Slicing a valley into transverse oscillators

(a) A particle in two dimensions has H = −∇² + V with V = x⁴/2 − 2x² + (x⁴/2 + 1)²y² (ħ²/2m = 1). E₀ is its lowest energy. Bound E₀ from below by solving for y at fixed x, and from above by a trial state.
(b) As in (a), with V = x⁴/2 − 2x² + (x⁴ + 1)²y².
(c) As in (a), with V = x⁴/2 − 2x² + (2x⁴ + 1)²y².

Bounds are rounded outwards (lower ones down, upper ones up). Gaps and percentages come from the rounded numbers as printed.

(a) At fixed x the y oscillator has energy at least x⁴/2 + 1. So E₀ is at least the lowest level of a particle on the line, for which now V = x⁴ − 2x² + 1. Its ground state is even, so work on x > 0. For real W(x), integrating ‖ψ′ + Wψ‖² by parts gives H = A†A + U, with A = d/dx + W and U = V + W′ − W² (W(0) = 0 leaves no boundary term). As A†A ≥ 0, E₀ ≥ inf U, and a number lies under U if the difference can be written with no negative term.

With W = ax², U = (1 − a²)x⁴ − 2x² + 2ax + 1, and inf U is largest near a = 0.677. For W = 2x²/3,
  W′ = 4x/3 and W² = 4x⁴/9
  U = 5x⁴/9 − 2x² + 4x/3 + 1
  U − 21/25 = 5x⁴/9 − 2x² + 4x/3 + 4/25 = x(x − 9/8)²(5x/9 + 5/4) + (7/64)(x − 6/5)² + 53x/3840 + 1/400 ≥ 0
so E₀ ≥ 21/25 = 0.84.

Upper bound, in the plane. Under ψ², let x and y be independent Gaussians with variances α and β, and means 0. The Gaussian has ⟨H⟩ = 1/(4α) + 1/(4β) + 3α²/2 − 2α + β(105α⁴/4 + 3α² + 1), and α = 1/3 and β = 1/3 give E₀ ≤ 3/4 + 3/4 − 1/2 + 179/324 = 503/324 < 1.56.

So 0.84 ≤ E₀ ≤ 1.56, a gap of 22% of the zero-point energy (3.21). Numerically (uncertified) E₀ ≈ 1.206. On the same scale the lower bound misses it by 11%, and the upper by 11%. The problem on the line has its level near 1.138, so slicing causes 19% of the best lower bound's miss.

(b) At fixed x the y oscillator has energy at least x⁴ + 1. So E₀ is at least the lowest level of a particle on the line, for which now V = 3x⁴/2 − 2x² + 1.

With W = ax², U = (3/2 − a²)x⁴ − 2x² + 2ax + 1, and inf U is largest near a = 1.13. For W = x²,
  W′ = 2x and W² = x⁴
  U = x⁴/2 − 2x² + 2x + 1
  U − 1 = x⁴/2 − 2x² + 2x = (1/2)x²(x − 1)² + x(x − 5/4)² + 7x/16 ≥ 0
so E₀ ≥ 1.

With W = bx² + ax, U = (3/2 − b²)x⁴ − 2abx³ − (a² + 2)x² + 2bx + a + 1, and inf U is largest near a = 0.250 and b = 0.750. For W = 3x²/4 + x/4,
  W′ = 3x/2 + 1/4 and W² = 9x⁴/16 + 3x³/8 + x²/16
  U = 15x⁴/16 − 3x³/8 − 33x²/16 + 3x/2 + 5/4
  U − 5/4 = 15x⁴/16 − 3x³/8 − 33x²/16 + 3x/2 = x(x − 1)²(15x/16 + 3/2) ≥ 0
so E₀ ≥ 5/4 = 1.25.

Upper bound, in the plane. The Gaussian has ⟨H⟩ = 1/(4α) + 1/(4β) + 3α²/2 − 2α + β(105α⁴ + 6α² + 1), and α = 1/4 and β = 1/2 give E₀ ≤ 1 + 1/2 − 13/32 + 457/512 = 1017/512 < 1.99.

So 1.25 ≤ E₀ ≤ 1.99, a gap of 21% of the zero-point energy (3.56). Numerically (uncertified) E₀ ≈ 1.558. On the same scale the lower bounds 1.00 and 1.25 miss it by 16% and 8.7%, and the upper by 12%. The problem on the line has its level near 1.461, so slicing causes 31% of the best lower bound's miss.

(c) At fixed x the y oscillator has energy at least 2x⁴ + 1. So E₀ is at least the lowest level of a particle on the line, for which now V = 5x⁴/2 − 2x² + 1.

With W = ax, U = 5x⁴/2 − (a² + 2)x² + a + 1, and inf U is largest near a = 0.893. For W = x,
  W′ = 1 and W² = x²
  U = 5x⁴/2 − 3x² + 2
  U − 11/10 = 5x⁴/2 − 3x² + 9/10 = (5/2)(x² − 3/5)² ≥ 0
so E₀ ≥ 11/10 = 1.1.

With W = bx² + ax, U = (5/2 − b²)x⁴ − 2abx³ − (a² + 2)x² + 2bx + a + 1, and inf U is largest near a = 0.620 and b = 0.817. For W = 3x²/4 + 5x/8,
  W′ = 3x/2 + 5/8 and W² = 9x⁴/16 + 15x³/16 + 25x²/64
  U = 31x⁴/16 − 15x³/16 − 153x²/64 + 3x/2 + 13/8
  U − 19/12 = (x − 5/6)²(31x²/16 + 55x/24 + 3/50) + 7x²/300 + 37x/4320 ≥ 0
so E₀ ≥ 19/12 > 1.58.

Upper bound, in the plane. The Gaussian has ⟨H⟩ = 1/(4α) + 1/(4β) + 3α²/2 − 2α + β(420α⁴ + 12α² + 1), and α = 1/4 and β = 1/4 give E₀ ≤ 1 + 1 − 13/32 + 217/256 = 625/256 < 2.45.

So 1.58 ≤ E₀ ≤ 2.45, a gap of 22% of the zero-point energy (3.97). Numerically (uncertified) E₀ ≈ 1.974. On the same scale the lower bounds 1.10 and 1.58 miss it by 22% and 9.9%, and the upper by 12%. The problem on the line has its level near 1.840, so slicing causes 34% of the best lower bound's miss.